Sums of squares for the XXZ chain in a longitudinal field

Each site n ∈ ℤ has a spin ½, with Pauli matrices Xₙ, Yₙ, Zₙ, and

H = Σₙ [XₙXₙ₊₁ + YₙYₙ₊₁ + 1.5 ZₙZₙ₊₁ − 0.5 Zₙ].

Bound the ground-state energy per site, e, by writing H as a constant plus squares.

Bounds are rounded outwards (lower ones down, upper ones up), but values after ≈ are rounded to the nearest. Gaps come from the printed numbers.

Term by term, e ≥ −4. Anticommuting terms do better: (X₁X₂ − 0.5Z₁)² = 1.25 and (Y₁Y₂ + 1.5Z₂Z₃)² = 3.25, so e ≥ −√1.25 − √3.25 ≥ −2.921.

A square A†A has a nonnegative mean, and a Pauli string's lies in [−1, 1]. Write ≃ for equality once summed over translates.
A = 9 − Z₂ + 6Z₁Z₂ + 3X₂X₃ + 3Y₂Y₃ has A†A = 136 − 12Z₁ − 18Z₂ + 108Z₁Z₂ + 54X₂X₃ + 54Y₂Y₃ − 18Z₂Z₃ ≃ 136 − 30Z₁ + 54X₁X₂ + 54Y₁Y₂ + 90Z₁Z₂.
The summand of H is then ≃ (1/60) A†A − 34/15 + (1/10) X₁X₂ + (1/10) Y₁Y₂, so e ≥ −34/15 − 1/10 − 1/10 = −37/15 ≈ −2.4667.

A better choice:
B = 9Z₁ + 12Z₂ − 11Z₃ − 9Z₄ − 8iX₂Y₃ + 8iY₂X₃ has B†B = 555 + 216Z₁Z₂ + 368X₂X₃ + 368Y₂Y₃ − 392Z₂Z₃ + 198Z₃Z₄ − 198Z₁Z₃ − 216Z₂Z₄ − 162Z₁Z₄ ≃ 555 + 368X₁X₂ + 368Y₁Y₂ + 22Z₁Z₂ − 414Z₁Z₃ − 162Z₁Z₄.
C = 2 − 10Z₂ − 10Z₃ − 6Z₄ − 4Z₅ − 3iX₁Y₂ + 3iY₁X₂ has C†C = 274 − 40Z₂ − 40Z₃ − 24Z₄ − 16Z₅ + 60X₁X₂ + 60Y₁Y₂ − 18Z₁Z₂ + 200Z₂Z₃ + 120Z₃Z₄ + 48Z₄Z₅ + 120Z₂Z₄ + 80Z₃Z₅ + 80Z₂Z₅ ≃ 274 − 120Z₁ + 60X₁X₂ + 60Y₁Y₂ + 350Z₁Z₂ + 200Z₁Z₃ + 80Z₁Z₄.
The summand of H is then ≃ 0.00201 B†B + 0.00416 C†C − 2.25539 − 0.0008 Z₁ + 0.01072 X₁X₂ + 0.01072 Y₁Y₂ − 0.00022 Z₁Z₂ + 0.00014 Z₁Z₃ − 0.00718 Z₁Z₄, so e ≥ −2.28517, after subtracting the sizes of the leftover strings.

Matrix-product states of bond dimension χ give e ≤ −2.055 (χ = 2), −2.089 (χ = 4), −2.097 (χ = 8), −2.098 (χ = 16) and −2.099 (χ = 32). From its unrounded means, the best has ⟨B†B⟩ = 40 and ⟨C†C⟩ = 20.4. With their weights these contribute 0.080 + 0.085 = 0.165 to its excess of about 0.186 over −2.28517, and the leftover strings the rest. The best product state found has −1.500, which puts the correlation energy at about 0.599. Gaps to −2.099 below are fractions of that.

A semidefinite program finds the best squares built from all strings, of limited length, in a window of sites, with leftover terms of H bounded by their size:

most factors | most sites spanned | window | strings | e ≥ | gap | time
1 | 1 | 4 | 13 | −3.50001 | 234% | 0.01 s
1 | 1 | 12 | 37 | −3.50001 | 234% | 0.02 s
2 | 2 | 4 | 40 | −2.351 | 42% | 0.02 s
2 | 2 | 10 | 112 | −2.163 | 11% | 0.1 s
2 | 3 | 6 | 100 | −2.208 | 18% | 0.09 s
3 | 3 | 4 | 112 | −2.351 | 42% | 0.06 s
3 | 3 | 6 | 208 | −2.201 | 17% | 0.4 s
2 | 3 | 10 | 184 | −2.155 | 9.3% | 0.5 s
3 | 3 | 8 | 304 | −2.155 | 9.3% | 3 s
3 | 4 | 6 | 397 | −2.201 | 17% | 2 s

So −2.155 ≤ e ≤ −2.099. The lower bound comes from the row (3, 3, 8), by a separate certificate that is not printed. The row (2, 3, 10) falls from −2.155 to −2.171 when the squares may not use Xₙ anywhere, −2.171 without Yₙ, −2.166 without ZₙYₙ₊₁, −2.166 without XₙZₙ₊₁, −2.166 without ZₙXₙ₊₁, −2.166 without YₙZₙ₊₁, −2.157 without ZₙZₙ₊₁ and −2.157 without the identity. Other strings, which it uses no more than these, were not tested.

uncertified mean | best row's optimum | trial state
XₙXₙ₊₁ | −0.556 | −0.535
YₙYₙ₊₁ | −0.556 | −0.535
ZₙZₙ₊₁ | −0.691 | −0.676
Zₙ | 0.011 | 0.030
ZₙZₙ₊₂ | 0.408 | 0.387
ZₙZₙ₊₃ | −0.387 | −0.331